Ternary alloy on the honeycomb lattice: how to share the energy among clusters

The infinite honeycomb lattice consists of the integer points (x, y) with x − y not divisible by 3, with metric R² = x² + xy + y². Each site holds an atom X, Y or Z. An X or Y has the energy −μ, and a pair of them has V, labelled by its symmetry class and species. Z has no energy.

class | R² | example | pairs per site
1 | 1 | (1,0) to (0,1) | 3/2

Bound the ground-state energy per site, E₀, for (V₁_XX, V₁_YY, V₁_XY, μ_X, μ_Y) = (5, 4, 2, 1, 7), (6, 2, −4, 3, 4) and (8, 2, 6, 11, 5).

With θ and P the fractions of sites and of ordered pairs that hold those species, the energy per site is E = (3/2)V₁_XX P₁_XX + (3/2)V₁_YY P₁_YY + 3V₁_XY P₁_XY − μ_X θ_X − μ_Y θ_Y. If a cluster's energy ε averages to E over its symmetry images, then E₀ ≥ min ε. Equal shares divide each coefficient by the number of such terms in the cluster. Optimized shares, from a linear program, move weight between terms that are congruent under the lattice's symmetries. Consistent marginals also allow differences of congruent products that are not in H, which average to zero too. Every bound is checked exactly on all states. The clusters need not be nested, and a site's letter also stands for its value.

sites | cluster | terms in θ_X, θ_Y, P₁_XX, P₁_YY, P₁_XY | states up to symmetry
2 | a (1,0), b (0,1) | 2, 2, 1, 1, 2 | 6
4 | a (1,−1), b (1,0), c (2,0), d (0,1) | 4, 4, 3, 3, 6 | 30
6 | a (1,0), b (2,0), c (0,1), d (2,1), e (0,2), f (1,2) | 6, 6, 6, 6, 12 | 92

The 2-site cluster can be checked by hand. The table below lists its states up to symmetry, with their sums of the terms in θ_X, θ_Y, P₁_XX, P₁_YY, P₁_XY, and their energies.
For (5, 4, 2, 1, 7), equal shares for (θ_X, θ_Y, P₁_XX, P₁_YY, P₁_XY) are (−1/2, −7/2, 15/2, 6, 3), which gives ε₁ ≥ −7/2.
For (6, 2, −4, 3, 4), equal shares are (−3/2, −2, 9, 3, −6), which gives ε₂ ≥ −19/2.
For (8, 2, 6, 11, 5), equal shares are (−11/2, −5/2, 12, 3, 9), which gives ε₃ ≥ −11/2.

ab | sums of its terms | 2ε₁ | 2ε₂ | 2ε₃
ZZ | 0, 0, 0, 0, 0 | 0 | 0 | 0
ZX | 1, 0, 0, 0, 0 | −1 | −3 | −11
ZY | 0, 1, 0, 0, 0 | −7 | −4 | −5
XX | 2, 0, 1, 0, 0 | 13 | 12 | 2
XY | 1, 1, 0, 0, 1 | −2 | −19 | 2
YY | 0, 2, 0, 1, 0 | −2 | −2 | −4

For (5, 4, 2, 1, 7), take species Y where x − y ≡ 2 mod 3; otherwise species Z (2-site cell). Its moments (θ_X, θ_Y, P₁_XX, P₁_YY, P₁_XY) are (0, 1/2, 0, 0, 0), so E₀ ≤ −7/2. The table gives a lowest state of each cluster under equal shares, and its lower bounds. Gaps, in brackets, are relative to the ordering energy (a uniformly random configuration’s energy minus this one’s), −1/2 + 7/2 = 3. Consistent marginals gain nothing over optimized shares on these clusters. An entry “same” repeats the bound to its left.

sites | lowest state | equal | optimized
2 | ZY | −7/2 | same
4 | YZYY | −21/4 (58%) | −7/2
6 | ZYYZZY | −7/2 | same

So E₀ = −7/2. On 4 sites equal shares pick YZYY, which, averaged over the cluster's symmetries, gives ⟨bʸ⟩ = 0 but ⟨aʸ⟩ = 1 (aˣ is 1 if a holds X, and otherwise 0), although these are congruent.

For (6, 2, −4, 3, 4), take species Y where x − y ≡ 2 mod 3; otherwise species X (2-site cell). Its moments are (1/2, 1/2, 0, 0, 1/2), so E₀ ≤ −19/2. Gaps, in brackets, are relative to the ordering energy, −7/3 + 19/2 = 43/6. Consistent marginals gain nothing over optimized shares on these clusters.

sites | lowest state | equal | optimized
2 | XY | −19/2 | same
4 | YXYY | −39/4 (3.5%) | −19/2
6 | XYYXXY | −19/2 | same

So E₀ = −19/2. On 4 sites equal shares pick YXYY, which gives ⟨aˣbʸ⟩ = 0 but ⟨aʸbˣ⟩ = 1.

For (8, 2, 6, 11, 5), take species X where x − y ≡ 2 mod 3; otherwise species Z (2-site cell). Its moments are (1/2, 0, 0, 0, 0), so E₀ ≤ −11/2. Gaps, in brackets, are relative to the ordering energy, −5/3 + 11/2 = 23/6. Consistent marginals gain nothing over optimized shares on these clusters.

sites | lowest state | equal | optimized
2 | ZX | −11/2 | same
4 | XZXX | −33/4 (72%) | −11/2
6 | ZXXZZX | −11/2 | same

So E₀ = −11/2. On 4 sites equal shares pick XZXX, which gives ⟨bˣ⟩ = 0 but ⟨aˣ⟩ = 1.

The linear programs for the two largest clusters took 0.05 s on 4 sites and 0.05 s on 6 sites.